Certified correlations of the spin-(1, ½) Ising chain with a field along z

Each cell n ∈ ℤ has spins aₙ and bₙ of lengths 1 and ½ (ħ = 1), and

H = Σₙ [−aˣₙbˣₙ − bˣₙaˣₙ₊₁ − 0.75 (aᶻₙ + bᶻₙ)].

Bound the mean of O = aᶻₙbᶻₙ, averaged over n, in every ground state, and then other correlations.

Bounds, including those on probabilities, are rounded outwards (lower ones down, upper ones up). Widths and probabilities come from the printed bounds.

The spectrum of O runs from −0.5 to 0.5. A matrix-product state of bond dimension χ = 32 has energy at most U = −1.3492 per cell. A ground state of H is a trial state for H + tΣₙO, so if that operator's energy is at least L(t), then t⟨O⟩ ≥ L(t) − U.

For t = 0.5, that operator is the sum of the translates of

K = −aˣ₁bˣ₁ − bˣ₁aˣ₂ − 0.45 aᶻ₁ − 0.3 aᶻ₂ − 0.75 bᶻ₁ + 0.5 aᶻ₁bᶻ₁.

The sectors of K begin at −1.287 for even parity under Π(−1)^(s − m) and −1.293 for odd. So ⟨O⟩ ≥ (−1.293 + 1.3492)/0.5 ≥ 0.112.

For t = −0.5, take

K = −0.65 aˣ₁bˣ₁ − 0.35 aˣ₂bˣ₂ − bˣ₁aˣ₂ − 0.1 aᶻ₁ − 0.65 aᶻ₂ − 0.75 bᶻ₁ − 0.5 aᶻ₁bᶻ₁.

The sectors of K begin at −1.540004 for even parity and −1.540004 for odd. So ⟨O⟩ ≤ (−1.541 + 1.3492)/(−0.5) ≤ 0.384.

Averaged over translations, any state's density matrix on the consecutive sites a₁, b₁, a₂, b₂, a₃, b₃ (written a₁…b₃) has equal marginals on its first and last four spins. Minimizing the energy over all such matrices, at round values of t picked with hindsight from the optimization below, gives:

t | L(t) | ⟨O⟩
−0.5 | −1.526 | ≤ 0.354
−0.2 | −1.4157 | ≤ 0.333
−0.1 | −1.3849 | ≤ 0.357
0.1 | −1.3353 | ≥ 0.139
0.2 | −1.3171 | ≥ 0.160
0.5 | −1.287 | ≥ 0.124

With t optimized for each side, and shown rounded, the interval closes as follows. Each row rests on separate certificates, which are not printed. Widths are fractions of the operator's spectral range.

best cluster tried of each length, by L(0) | L(0) | best t (lower, upper) | ⟨O⟩ | width | time
a₁b₁a₂ | −1.392 | 0.399, −0.83 | 0.133 to 0.421 | 29% | 0.03 s
a₁…b₂ | −1.371 | 0.32, −0.437 | 0.138 to 0.380 | 24% | 0.04 s
a₁…a₃ | −1.362 | 0.242, −0.28 | 0.153 to 0.349 | 20% | 0.1 s
a₁…b₃ | −1.3579 | 0.198, −0.218 | 0.160 to 0.333 | 17% | 0.7 s

Without any U, a₁…b₃ allows −0.5 to 0.5; with U = −1.335 (χ = 1), 0.106 to 0.380.

The same method bounds other means. The last two columns, from the density matrix that gives L(0) and from the trial state, are uncertified.

operator | spectral range | proved on a₁…b₃ | width | at L(0) | trial state
aˣₙbˣₙ | 1 | 0.233 to 0.361 | 13% | 0.301 | 0.316
aᶻₙ | 2 | 0.610 to 0.821 | 11% | 0.722 | 0.693
bᶻₙ | 1 | 0.206 to 0.355 | 15% | 0.284 | 0.264
(aᶻₙ)² | 1 | 0.688 to 0.850 | 16% | 0.773 | 0.749
aᶻₙbᶻₙ | 1 | 0.160 to 0.333 | 17% | 0.248 | 0.216
aʸₙbʸₙ | 1 | −0.122 to −0.016 | 11% | −0.070 | −0.052
aˣₙaˣₙ₊₁ | 2 | 0.308 to 0.626 | 16% | 0.473 | 0.504
aᶻₙaᶻₙ₊₁ | 2 | 0.384 to 0.687 | 15% | 0.539 | 0.490
aʸₙaʸₙ₊₁ | 2 | −0.081 to 0.033 | 5.7% | −0.027 | −0.011

These averages over n have consequences. The spin aₙ has z component 0 with mean probability 15.0 to 31.2%. The sign of ⟨aʸₙaʸₙ₊₁⟩ stays open.